⁹⁰Tc in the p1/2–g9/2 shell model with a Gaussian force, spin 0

⁹⁰Tc is modelled as five protons and nine neutrons outside an inert ⁷⁶Sr core, in the finite basis of the orbits 1p1/2 and 0g9/2 at ε = 0 and 0.9 MeV. They interact only through the force v exp(−r₁₂²/(0.8 b)²), for oscillator orbitals of length b, with v = −48, −32, 0 and 0 MeV in triplet-even, singlet-even, triplet-odd and singlet-odd states. Bound E, the lowest of the 128 levels with spin I = 0 and either parity.

After allowing for any numerical error, bounds are rounded outwards (lower ones down, upper ones up). Gaps come from the printed numbers.

Diagonal elements of the interaction V, in MeV:
p1/2–p1/2, J = 0, 1: −0.63, −1.33
p1/2–g9/2, J = 4, 5: −1.04, −0.68 (T = 0) and −0.02, −0.35 (T = 1)
g9/2–g9/2, J = 0…9: −1.30, −1.13, −0.50, −0.69, −0.25, −0.55, −0.16, −0.66, −0.12, −1.62
Between J = 0 pairs in p1/2, g9/2, V ≈ [−0.63, −0.42; −0.42, −1.30].

Average over all determinants of protons (p1/2)² (g9/2)³, neutrons (p1/2)² (g9/2)⁷. Pair counts times means of the unrounded V, isospin 0 then 1, are 3·(−1.3333) + 3·(−0.6270) for p1/2–p1/2, 10·(−0.8416) + 30·(−0.2016) for p1/2–g9/2 and 11.55·(−1.0000) + 33.45·(−0.2281) for g9/2–g9/2. With Σε = 9, this centroid, taken without regard to spin, is −30.52.

H is the sum over 91 pairs of V + (ε₁ + ε₂)/13, whose lowest eigenvalues, with their (J, T), are at least −1.549 (1⁺, 0), −1.484 (9⁺, 0), −1.395 (0⁺, 1) and −0.968 (4⁻, 0). So E ≥ 91·(−1.549) ≥ −140.96. By Yang's bound one pair state holds at most 14·12/(2·24) = 7/2 pairs, so filling the multiplets gives E ≥ (21/2)·(−1.549) + (133/2)·(−1.484) + (21/2)·(−1.395) + (7/2)·(−0.968) ≥ −132.99.

Minimizing ⟨H⟩ over two-body density matrices that obey necessary conditions gives a lower bound. Coupled to good angular momentum, the matrix has 18 entries, with ⟨I²⟩ = 0 and ⟨T²⟩ ≥ 6. D, Q and G require ⟨O†O⟩ ≥ 0 for O = aa, a†a† and a†a, and T1 and T2 require ⟨O†O + OO†⟩ ≥ 0 for a†a†a† and a†a†a, in blocks labelled by the rank, parity and isospin of O. Where a row's optimum clearly violates a block not yet imposed, one is named. The last row gives up isospin averaging, to fix exactly Z = 5 valence protons.
conditions | blocks, largest size | E ≥ | gap | violated eigenvalue | time
D | 14, 2 | −117.20 | 3950% | G(1⁺, 0): −20 | 8 ms
DQ | 28, 2 | −67.50 | 1628% | G(1⁺, 0): −4.0 | 10 ms
DG | 38, 2 | −38.63 | 279% | Q(1⁺, 0): −0.17 | 20 ms
DQG | 52, 2 | −38.41 | 269% | T2(5/2⁺, 1/2): −0.37 | 20 ms
+T1 | 93, 5 | −37.35 | 219% | T2(5/2⁺, 1/2): −0.17 | 50 ms
+T2 | 140, 16 | −35.40 | 128% | – | 0.1 s
+sharp Z | 156, 32 | −35.07 | 113% | – | 0.3 s
From above, diagonalization in the better parity sector (5,372 states, 5 s) gives −32.66. So −35.07 ≤ E ≤ −32.66 MeV, with the lower bound from the +sharp Z row, whose own certificate isn't printed. Gaps to that upper bound are shares of 2.14 MeV, the trial state's gain below the centroid.

In the trial state, the DQG certificate's squares make up its gap of 5.75 MeV (G 83%, Q 17%). Of its 24 G blocks, these matter most. Listed, from unrounded values, are the lowest eigenvalue at the DQ optimum, the MeV lost if the block is dropped, its squares' value in the trial state, and the main transitions in its leading square (where that is well determined).
block | eigenvalue | loss | value | transitions
(1⁺, 1) | −1.03 | 2.1 | 1.66 | 83% g9/2→g9/2, 17% p1/2→p1/2
(3⁺, 0) | −1.28 | 0.92 | 1.60 | 100% g9/2→g9/2
(5⁻, 0) | −2.30 | 0.64 | 0.15 | 93% g9/2→p1/2, 7% p1/2→g9/2
(2⁺, 1) | 0.26 | 0.42 | 0.66 | 100% g9/2→g9/2
(1⁺, 0) | −4.00 | 0.41 | 0.01 | –
(5⁺, 0) | −1.40 | 0.39 | 0.33 | 100% g9/2→g9/2
(7⁺, 0) | −1.30 | 0.23 | 0.21 | 100% g9/2→g9/2
(4⁺, 0) | 1.92 | 0.041 | 0.14 | 100% g9/2→g9/2

The orbits' occupations (uncertified), and the number of pairs in the fullest J = 0 isotriplet:
optimum | p1/2 | g9/2 | pairs
DQ | 2.00 | 12.00 | 26.23
DQG | 3.71 | 10.29 | 3.51
+T1 | 3.24 | 10.76 | 3.62
+T2 | 3.70 | 10.30 | 3.02
diagonalization | 3.92 | 10.08 | 2.94

With ⟨H⟩ ≤ −32.66 added, the last rung proves that the lowest state has, on average, 1.22 to 4.00 nucleons in p1/2 and 9.99 to 12.78 in g9/2.